Ground-state conditions on ⟨Z⟩ for the spin-1/2 anisotropic XY model in a field on the triangle-decorated hyperoctagon lattice, J = (1, 1), η = −0.5, h = 0.8

Spins 1/2 with Pauli matrices X, Y, Z sit on the infinite hyperoctagon lattice with an extra site joined to both ends of every bond. Its 3D cell has ten sites (A1 to A4, B1 to B6), and A3(0,1,0) is A3 shifted by (0,1,0) cells. Each cell's 18 bonds form two symmetry classes:
class 1, J₁ = 1: A1–A2, A1–A3(0,1,0), A1–A4(0,0,−1), A2–A3, A2–A4, A3–A4(1,0,0) (original bonds, making a connected net)
class 2, J₂ = 1: A1–B1, A1–B2(0,1,0), A1–B4(0,0,−1), A2–B1, A2–B3, A2–B6, A3–B2, A3–B3, A3–B5, A4–B4, A4–B5(−1,0,0), A4–B6 (making a connected net)
H = Σ J (XᵢXⱼ + η YᵢYⱼ) − h Σ Zᵢ counts each bond once, with η = −0.5 and h = 0.8. Bound m(A), the mean of ⟨Z⟩ over the A sites, from both sides, for every periodic state that has the least energy per site, e.

Bounds and ranges are rounded outwards (lower ends down, upper ends up), and a tiny safety margin can shift even round values. Widths and percentages come from the printed numbers.

Let x₁, x₂ be the means of ⟨XX⟩ over each class, y₁, y₂ those of ⟨YY⟩ over each class and m(A), m(B) those of ⟨Z⟩ over each letter's sites. Then e = 0.6 x₁ + 1.2 x₂ − 0.3 y₁ − 0.6 y₂ − 0.32 m(A) − 0.48 m(B). A ground state is stationary, ⟨[H, O]⟩ = 0 for any local O. It is also stable, ⟨P†[H, P]⟩ ≥ 0, as no local operator P can lower its energy (Bratteli–Kishimoto–Robinson). Both conditions are linear in the state, so they survive averaging over symmetries.

Call A1 site 0 and its neighbours A2, A3(0,1,0), A4(0,0,−1), B1, B2(0,1,0), B4(0,0,−1) sites 1 to 6. Then
  [H, X₀]/2i = −0.8 Y₀ + 0.5 Z₀Y₁ + 0.5 Z₀Y₂ + 0.5 Z₀Y₃ + 0.5 Z₀Y₄ + 0.5 Z₀Y₅ + 0.5 Z₀Y₆
  [H, Y₀]/2i = 0.8 X₀ + Z₀X₁ + Z₀X₂ + Z₀X₃ + Z₀X₄ + Z₀X₅ + Z₀X₆
For P = aX₀ + ibY₀, stability reads a²(0.8 m(A) + 1.5 y₁ + 1.5 y₂) + 2ab(−0.8) + b²(0.8 m(A) − 3x₁ − 3x₂) ≥ 0 for all real a and b. In particular a = ±b gives 1.6 m(A) + 1.5 y₁ + 1.5 y₂ − 3x₁ − 3x₂ − 1.6 ≥ 0 and 1.6 m(A) + 1.5 y₁ + 1.5 y₂ − 3x₁ − 3x₂ + 1.6 ≥ 0.
Stationarity of Y₀X₁, with equivalent strings merged and A3 as site 7 and B3 as site 9, is
  1.5 m(A) + 0.8 x₁ − 0.8 y₁ + 0.5 ⟨Y₀Z₁Y₄⟩ + ⟨Y₀Z₁Y₇⟩ + ⟨Y₀Z₁Y₉⟩ + 2⟨Z₀X₁X₂⟩ + ⟨Z₀X₁X₄⟩ + 2⟨Z₀X₁X₅⟩ = 0.

Any state bounds e from above. These repeat a unit along the given cell vectors, perhaps with commuting or disjoint gates on top, so that interval arithmetic can evaluate them on the infinite lattice.
optimized unit | repeated by | e ≤
20 unentangled spins | (1,1,0) (1,0,1) (0,1,1) | −1.1346
20 spins with 36 commuting gates exp(−iθSᶻSᶻ), one a bond, in local axes | (1,1,0) (1,0,1) (0,1,1) | −1.3745
two 10-site clusters | (1,1,2) (1,0,0) (0,1,0) | −1.3126
two 10-site clusters joined by four 4-site gates | (1,1,0) (1,0,1) (0,1,1) | −1.4051

The matrix ⟨P†Q⟩ over any list of operators is positive semidefinite in every state. A ground state averaged over symmetries keeps its energy, so entries can be equated under translations and 24 point operations, and many vanish or coincide by spin symmetries and time reversal. Optimizing over the remaining entries, or moments, is a semidefinite program, whose dual certificate is verified in interval arithmetic. Lists are centred on A1 and B1, with 1 included, and reach is the sum of an operator's sites' distances from the centre, in bonds. This positivity uses X, Y, Z to reach 2 (57+33); H's own bond strings to reach 4 (54+30); other Pauli strings on bonds to reach 2 (63+21); products of spins two steps apart to reach 2 (216+72). Stability uses X, Y, Z to reach 1 (21+9); bond strings to reach 1 (54+18). The equations come from those short products O of two listed operators whose commutator needs no new moment. Each row minimizes and maximizes m(A), and also e where no trial energy is assumed.
row | constraints | moments | equations | m(A) | width, of the possible 2 | e | seconds for m(A)
1 | positivity, and e at most the unentangled state's | 1439 | 0 | −0.289 to 0.947 | 62% | ≥ −1.4318 | 5
2 | positivity, and e at most the best trial state's | 1439 | 0 | 0.275 to 0.682 | 20% | ≥ −1.4318 | 6
3 | positivity and stationarity, with no trial state | 1439 | 31 | −0.797 to 0.812 | 80% | −1.4307 to 1.9548 | 4
4 | row 3, and stability for P on one site | 1439 | 31 | −0.395 to 0.713 | 55% | −1.4307 to −0.7999 | 6
5 | row 3, and stability for sums of one-site operators | 1439 | 31 | −0.268 to 0.681 | 47% | −1.4307 to −0.7999 | 6
6 | row 5, with bond strings in those sums | 1439 | 31 | 0.282 to 0.597 | 16% | −1.4307 to −1.2895 | 7
7 | row 6 without stationarity | 1439 | 0 | 0.250 to 0.614 | 18% | −1.4318 to −1.2568 | 7
8 | row 6, and e at most the best trial state's | 1439 | 31 | 0.391 to 0.595 | 10% | ≥ −1.4307 | 7
9 | row 8 with longer lists | 3480 | 129 | 0.409 to 0.589 | 9.0% | ≥ −1.4239 | 40

Row 9 takes X, Y, Z to reach 3 (129+81); other Pauli strings on bonds to reach 4 (189+105) for positivity and X, Y, Z to reach 2 (57+33) for stability. The trial energy alone (row 2) leaves a window of 0.407, stability and stationarity alone (row 6) leave 0.315, and together (row 8) they leave 0.204. With no wavefunction at all, the conditions prove e ≤ −1.2895, which beats the unentangled state but not the best one.

The rows' certificates aren't printed. Row 9 gives the best lower bound on e, and a trial state the best upper one. So −1.4239 ≤ e ≤ −1.4051, which is 0.2705 to 0.2893 below the unentangled state's −1.1346. Diagonalizing 10 sites with periods (1,0,0) (0,1,0) (0,0,1) gives an uncertified −1.4368, which the lower bound rules out for the infinite lattice.
The result is 0.409 ≤ m(A) ≤ 0.589, from row 9. The unentangled state has 0.267, which is ruled out, and the best trial state has 0.566. Row 8 also bounds other symmetry-averaged means:
mean | proved range
x₁ | −0.377 to −0.088
x₂ | −0.356 to −0.225
y₁ | 0.247 to 0.609
XX on A1–A3 (2 steps apart) | −0.129 to 0.329
XX on A1–B3 (2 steps apart) | −0.059 to 0.142
XX on A1–A3(−1,0,0) (3 steps apart) | −0.554 to 0.482

At other fields, row 6 needs no trial state to give:
h | m(A) | e | width of e's range, relative to its lower end
0.2 | −0.408 to 0.450 | −1.1533 to −0.6859 | 41%
0.4 | −0.269 to 0.496 | −1.2121 to −0.7827 | 35%
0.6 | 0.051 to 0.547 | −1.3078 to −1.0554 | 19%
1 | 0.443 to 0.644 | −1.5707 to −1.4888 | 5.2%
1.2 | 0.559 to 0.685 | −1.7214 to −1.6732 | 2.8%
1.6 | 0.699 to 0.751 | −2.0440 to −2.0257 | 0.90%